A semiclassical series with a proved remainder for a deep well on the line

(a) A particle on the line has H = −d²/dx² + V with V = g²F² and F = (2 cosh²x + 1) tanh x (ħ²/2m = 1). E₀ is its lowest energy. Enclose E₀ for every g > 0.
(b) As in (a), with F = (2 cosh²x + 3) tanh x.

(a) The ground state has no node, so work among even states. Put y = sech²x ∈ (0, 1], so that y′ = −2y tanh x, tanh²x = 1 − y.

If exp(−∫W) decays, E₀ lies between the extremes of the local energy U = V + W′ − W². With W = gF + W₁, U = g(F′ − 2FW₁) + A, where A = W₁′ − W₁². F grows while the corrections stay bounded, so the decay is assured.

Here F′ = 4/y − 2 + y, which is 3 where F = 0. W₁ = −((y − 4)/(2(2 + y))) tanh x makes the bracket equal to that everywhere, and A = −(16 − 64y + 29y² + y³)/(4(2 + y)²). Now
  (2 + y)²(A + 1) = 20y − 25y²/4 − y³/4 = y(1 − y)(13/2 + y/4) + 27y/2 ≥ 0
  (2 + y)²(3/5 − A) = 32/5 − 68y/5 + 157y²/20 + y³/4 = (289/40)(y − 16/17)² + 5y²/8 + y³/4 ≥ 0
so 3g − 1 ≤ E₀ ≤ 3g + 3/5.

At three couplings, the last bounds on E₀ and their gap as a share of the energy itself are
g | lower | upper | numerical (uncertified) | gap
1 | 2.00 | 3.60 | 3.50 | 46%
4 | 11.00 | 12.60 | 12.51 | 13%
16 | 47.00 | 48.60 | 48.50 | 3.3%

(b) Here F′ = 4/y − 2 + 3y, which is 5 where F = 0. W₁ = −((3y − 4)/(2(2 + 3y))) tanh x makes the bracket equal to that everywhere, and A = −(16 − 128y + 93y² + 9y³)/(4(2 + 3y)²). Now
  (2 + 3y)²(A + 1) = 44y − 57y²/4 − 9y³/4 = y(1 − y)(33/2 + 9y/4) + 55y/2 ≥ 0
  (2 + 3y)²(1/2 − A) = 6 − 26y + 111y²/4 + 9y³/4 = (9/4)y(y − 1/2)² + 30(y − 85/192)² + 739/6144 ≥ 0
so 5g − 1 ≤ E₀ ≤ 5g + 1/2.

At three couplings, the last bounds on E₀ and their gap as a share of the energy itself are
g | lower | upper | numerical (uncertified) | gap
1/2 | 1.50 | 3.00 | 2.71 | 55%
2 | 9.00 | 10.50 | 10.14 | 15%
8 | 39.00 | 40.50 | 40.11 | 3.7%